Slowest relaxation of a stirred mixture of 4 species

N particles react by
2A ⇌ A + C, k = 1 forward, 1 back
A + B ⇌ 2C, k = 1 forward, 2 back
A + B ⇌ C + D, k = 1 forward, 2 back
A + B ⇌ 2D, k = 2 forward, 4 back
A + C ⇌ B + D, k = 2 forward, 1 back
2B ⇌ 2C, k = 2 forward, 8 back
B + C ⇌ 2D, k = 1 forward, 2 back
at rates k·nn′/N, or k·n(n − 1)/N for like reactants. Bound the master equation's least nonzero decay rate Δ, over all compositions, as N → ∞.

All bounds are rounded outwards (lower ones down, upper ones up). The percentage width comes from the printed bounds.

Write dp/dt = −Hp/N. Detailed balance holds at A:B:C:D = 1:2:1:1, so H is similar to a sum of positive terms hᵢⱼ, one for each pair of particles. Two particles: H = [[2,−1,0], [−2,3,−1], [0,−2,1]] on AA,AC,BD; H = [[4,0,0,−4,−2,−8], [0,4,0,−16,0,0], [0,0,1,0,0,−4], [−1,−4,0,20,0,0], [−1,0,0,0,2,0], [−2,0,−1,0,0,12]] on AB,BB,BC,CC,CD,DD; and H = 0 on any other pair. So a pair term has norm at most 23.504.

Upper bounds. The fractions obey a′ = −a² − 4ab − ac + bd + 2c² + 2cd + 4d², b′ = −4ab + 2ac − 4b² − bc − bd + 18c² + 2cd + 6d², c′ = a² + 3ab − 3ac + 4b² − bc + bd − 20c² − 2cd + 2d², d′ = 5ab + 2ac + 2bc − bd − 2cd − 12d². Near an equilibrium, linear observables are eigenfunctions up to an error of order 1/√N, so each nonzero eigenvalue x of the linearized dynamics is at least Δ. Its matrix is minus the Jacobian. For example, by composition A:B:C:D,
1:2:1:1 has [[11,3,−5,−12], [6,22,−38,−12], [−5,−19,47,−4], [−12,−6,−4,28]]/5, x(25x³ − 540x² + 3036x − 3176) = 0, so Δ ≤ 1.3501.

Lower bounds. H² sums products of pair terms that coincide (≥ 0), share one particle (T) or are disjoint (R ≥ 0). If T + tR ≥ κH for n particles and some fixed t, averaging over the n-subsets of N particles gives T + tR(n − 3)/(N − 3) ≥ κH(N − 2)/(n − 2). For large N the left side is at most H², so Δ ≥ κ/(n − 2).

Lower bounds on Δ as n grows. Knabe's version uses only the n-particle gap ε and the pair term's norm, and the other columns are κ/(n − 2):
n | largest matrix | gap ε of H ≥ | Knabe (ε − 23.504)/(n − 2) | t = 0 | t = 1 | t = 100 | seconds
3 | 20 | 1.228 | none | fails (≈ −4.2) | fails (≈ −4.2) | fails (≈ −4.2) | 0.02
4 | 35 | 3.149 | none | fails (≈ −1.6) | fails (≈ −0.51) | 1.14 | 0.02
5 | 56 | 4.953 | none | fails (≈ −0.50) | 0.457 | 1.323 | 0.03
7 | 120 | 7.784 | none | 0.459 | 0.881 | 1.339 | 0.07
10 | 286 | 11.87 | none | 0.775 | 1.08 | 1.3444 | 0.3

So 1.3444 ≤ Δ ≤ 1.3501, a width of 0.42% of the upper bound. A worst state (uncertified) at n = 10, t = 100 has mean composition 24:39:19:18%, against 20:40:20:20% for the best equilibrium above.